5 particles with the Coulomb repulsion 1/r in a periodic 2D cell

5 identical classical particles lie in a periodic cell of area 5, which is a √3 : 2 rectangle. They and their images interact by v(r) = 1/r, in a uniform neutralizing background. Enclose e₀, the least value of the energy per particle e.

Bounds, including those on the frustration, are rounded outwards (lower ones down, upper ones up). Gaps come from the printed bounds.

The edges are 2.081, 2.403, and the wave exp(2πik·x) with indices (n₁ n₂) has k² = q/17.321, where q = 4n₁² + 3n₂². Take Ewald's split v = s + w with s = erfc(√π r)/r, and let a hat denote the Fourier transform. Then e = b + ½ Σ s(r) + ½ Σ m ŵ(k). The first sum is over a particle's partners and images, averaged over particles, and the second over k ≠ 0, with m = |Σ exp(2πik·x)|²/25. The constant is b = [−ŝ(0) − w(0)]/2 = −2. Both sums are nonnegative, and a particle's own images give 8.86×10⁻⁸, so e₀ ≥ −2.0000.

A Bravais lattice fits if its reciprocal basis has integer indices with determinant ±5. The best found are:
basis | q | first three r (partners) | ½ Σ s | ½ Σ m ŵ | e, at most
(1 2) (2 −1) | 16, 19 | 0.961 (2), 1.047 (2), 1.338 (2) | 0.02561 | 0.02561 | −1.9487
(1 1) (2 −3) | 7, 43 | 0.636 (2), 1.271 (2), 1.576 (2) | 0.176 | 0.176 | −1.648
(1 0) (0 5) | 4, 75 | 0.481 (2), 0.961 (2), 1.442 (2) | 0.49204 | 0.49204 | −1.015
(0 1) (5 0) | 3, 100 | 0.416 (2), 0.832 (2), 1.249 (2) | 0.76 | 0.76 | −0.48
None of 304 numerical descents beats the first.

Following Delsarte and Yudin, move a function g(x) = Σ g_k cos(2πk·x)/5 from the first sum to the second. Both stay nonnegative if g lies below s summed over images and g_k ≥ −ŵ(k), and the bound rises by [g₀ − g(0)]/2. Linear programs find g, and Taylor bounds on boxes prove the inequality. Gaps are relative to the 0.0513 between b and the upper bound. Unused waves have g_k = 0, so their ½ Σ m ŵ is dropped, which is listed for the best trial on the same scale. The relaxed (dual) optimum can give an unused wave an impossible m ≤ −0.002, and the first with k² < 5.5 is named.
q up to | waves | lower bound | gap | dropped | violated | seconds
4 | 4 | −1.9893 | 79% | 50% | m(1 1) = −0.20 | 0.2
7 | 8 | −1.9771 | 55% | 50% | m(0 2) = −0.026 | 0.09
19 | 20 | −1.9550 | 12% | 1.4% | m(3 0) = −0.092 | 0.1
36 | 32 | −1.9533 | 9.0% | 0.22% | m(2 3) = −0.51 | 0.1
52 | 50 | −1.9518 | 6.0% | under 0.1% | m(2 5) = −0.093 | 0.4
84 | 78 | −1.9518 | 6.0% | under 0.1% | m(2 5) = −0.094 | 0.08
So −1.9518 ≤ e₀ ≤ −1.9487.

Some waves of the best certificate, with m averaged over those related by symmetry (uncertified; 0 means zero within the solvers' tolerance):
indices | number | q | k | ŵ | ŵ + g_k | m, relaxed | m, trial
(0 1) | 2 | 3 | 0.416 | 0.713 | 0.730 | 0 | 0
(1 0) | 2 | 4 | 0.481 | 0.475 | 0.489 | 0 | 0
(1 1) | 4 | 7 | 0.636 | 0.175 | 0.154 | 0 | 0
(0 2) | 2 | 12 | 0.832 | 0.0444 | 0.00962 | 0 | 0
(1 2) | 4 | 16 | 0.961 | 0.0166 | 0 | 0.39 | 0.50
(2 0) | 2 | 16 | 0.961 | 0.0166 | 0 | 0.16 | 0
(2 1) | 4 | 19 | 1.047 | 0.00826 | 0 | 0.44 | 0.50
(0 3) | 2 | 27 | 1.249 | 0.00140 | 0 | 0.51 | 0
(2 2) | 4 | 28 | 1.271 | 0.00113 | 0 | 0.25 | 0
Over all waves, and from unrounded values, the trial's ½ Σ (ŵ + g_k) m is under 1% of the gap, and its pairs' s − g is the rest.

The infinite triangular crystal has e = −1.9605. This cell provably frustrates it, by between 0.0087 and 0.012 per particle.